The ground-state spin of Ni₅Fe₃ as a cubane with a dangling site on each vertex

Sites 1, 2, 4 are Fe³⁺ (s = 5/2); sites 3, 5, 6, 7, 8 are Ni²⁺ (s = 1). H = Σ J Sᵢ·Sⱼ over 10 bonds (model values, cm⁻¹):
J = 30 on 1–3, 1–5, 2–3, 2–6, 3–4, 4–8
J = 10 on 1–2, 1–4, 2–4
J = 8 on 3–7
Without diagonalizing, which total spin from 1/2 to 25/2 has the least energy E(S)? M is the total Sᶻ.

Bounds are rounded outwards (lower ones down, upper ones up). Differences and the percentage come from the printed bounds.

Lieb–Mattis fails on the loop 1–2–3–1, with its 3 antiferromagnetic bonds. A best collinear state turns 3, 4, 5, 6 down and frustrates 1–2, 3–4, for an energy −645.5 + 2×137.5 = −370.5 and |M| = 3/2.

S(A) sums the spins on the sites A, and a ⊗ b → c gives the sizes of two spins and of their sum. In a coupled state Sᵢ acts as gᵢS(A) (projection theorem), with g = 1 at first. Joining A to B adds the energy K times the product S(A)·S(B), where K = Σ J gᵢgⱼ over the bonds between them:
  Align S(3,6) to 2: g = 1/2.
  S₁ with S₅, 5/2 ⊗ 1 → 3/2: product (3.75 − 8.75 − 2)/2 = −3.5, K = 30, energy −105; g scales by (8.75 − 3.5)/3.75 = 7/5 and −2/5.
  S(1,5) with S₄, 3/2 ⊗ 5/2 → 1: product (2 − 3.75 − 8.75)/2 = −5.25, K = 10×(7/5) = 14, energy −73.5; g scales by (3.75 − 5.25)/2 = −3/4 and 7/4.
  S(1,4,5) with S₈, 1 ⊗ 1 → 0: product (0 − 2 − 2)/2 = −2, K = 30×(7/4) = 52.5, energy −105.
  S₂ with S(3,6), 5/2 ⊗ 2 → 1/2: product (0.75 − 8.75 − 6)/2 = −7, K = 2×30×(1/2) = 30, energy −210; g scales by (8.75 − 7)/0.75 = 7/3 and −4/3.
  S(2,3,6) with S₇, 1/2 ⊗ 1 → 3/2: product (3.75 − 0.75 − 2)/2 = 0.5, K = 8×(−2/3) = −16/3, energy −8/3.
So min E ≤ −2×105 − 73.5 − 210 − 8/3 = −2977/6, with S = 3/2 carried by S(2,3,6,7). A matrix-product state certifies E(3/2) ≤ −502.03. Any sector with a lower bound above that is out.

Split H − 100M into solvable pieces, whose minima add up to a lower bound. M′ is a piece's own M:
  20 S₁·S₅ − 50M′ is least at 5/2 ⊗ 1 → 3/2: 20×(−3.5) − 50×(3/2) = −145; likewise S₂·S₆ and S₄·S₈
  10 S₁·S(3,5) − 25M′ is least at 5/2 ⊗ 2 → 3/2: 10×(−5.5) − 25×(3/2) = −92.5; likewise S₂·S(3,6) and S₄·S(3,8)
  2 S₃·S(1,2,4) is least at 1 ⊗ 15/2 → 13/2: 2×(−8.5) = −17
  8 S₃·S(1,2,4,7) is least at 1 ⊗ 17/2 → 15/2: 8×(−9.5) = −76
  5 S(1,2,3,4)² − 25M′ is least at spin 3/2: 5×3.75 − 25×(3/2) = −18.75
Bonds in several pieces get their full J: 2×10 + 8 + 2 = 30 on 1–3; 20 + 10 = 30 on 1–5 (and bonds equivalent by symmetry). The pieces' fields total 50 + 2×25 = 100 on 1, 2, 4; 4×25 = 100 on 3; 50 + 25 = 75 on 5, 6, 8; 0 on 7. The field missing on single spins costs at most 3×25×1 + 100×1 = 175. Subtract the squares' s(s+1) terms, 141.25. The sum is −3×145 − 3×92.5 − 17 − 76 − 18.75 − 175 − 141.25 = −1140.5, so at M = S, E(S) ≥ −1140.5 + 100S. That reaches −502.03 at S ≈ 6.38, and excludes S ≥ 13/2.

A moment bound minimizes ⟨H⟩ requiring only ⟨O†O⟩ ≥ 0 for spin polynomials O of a given degree (at degree 3, scalars and vectors on connected sites), and that S² acts as S(S+1) in the moments used. Optimality adds two facts about a sector's lowest state: ⟨[H, Sᵢ·Sⱼ×Sₖ]⟩ = 0, and ⟨[O, [H, O]]⟩ ≥ 0 for O = Σ c Sᵢ·Sⱼ. Certified bounds on E(S) (costs are for S = 3/2), with a dash where one wasn't run:
S | multiplets | degree 1 (9 moments, <0.1 s) ≥ | degree 2 (100, <0.1 s) ≥ | + optimality (100, 0.2 s) ≥ | + degree 3 (268, 0.3 s) ≥ | trial ≤
1/2 | 405 | −599.89 | −494.97 | −494.91 | −494.12 | −493.68
3/2 | 735 | −613.15 | −503.44 | −503.38 | −502.47 | −502.03
5/2 | 933 | −609.38 | −498.29 | −498.26 | −496.40 | −495.90
7/2 | 978 | −589.13 | −478.53 | – | – | –
9/2 | 889 | −552.57 | −443.66 | – | – | –
11/2 | 715 | −500.79 | −383.95 | – | – | –
The spins not listed are already excluded.

Degree 1 removes S = 11/2; degree 2 removes S = 1/2, 5/2, 7/2 and 9/2. E(3/2) is enclosed to 0.44 cm⁻¹ (0.088% of 502.03). So the ground state has S = 3/2, as the collinear state suggests. The lowest level of another spin lies between −496.4 + 502.03 = 5.63 and −495.9 + 502.47 = 6.57 cm⁻¹ higher.

Uncertified mean ⟨Sᶻᵢ⟩ at M = S = 3/2 in the last relaxation (trial state in brackets): 0.47 (0.48) on {1,2,4}, −0.47 (−0.47) on {3}, −0.14 (−0.15) on {5,6,8}, 0.98 (0.98) on {7}.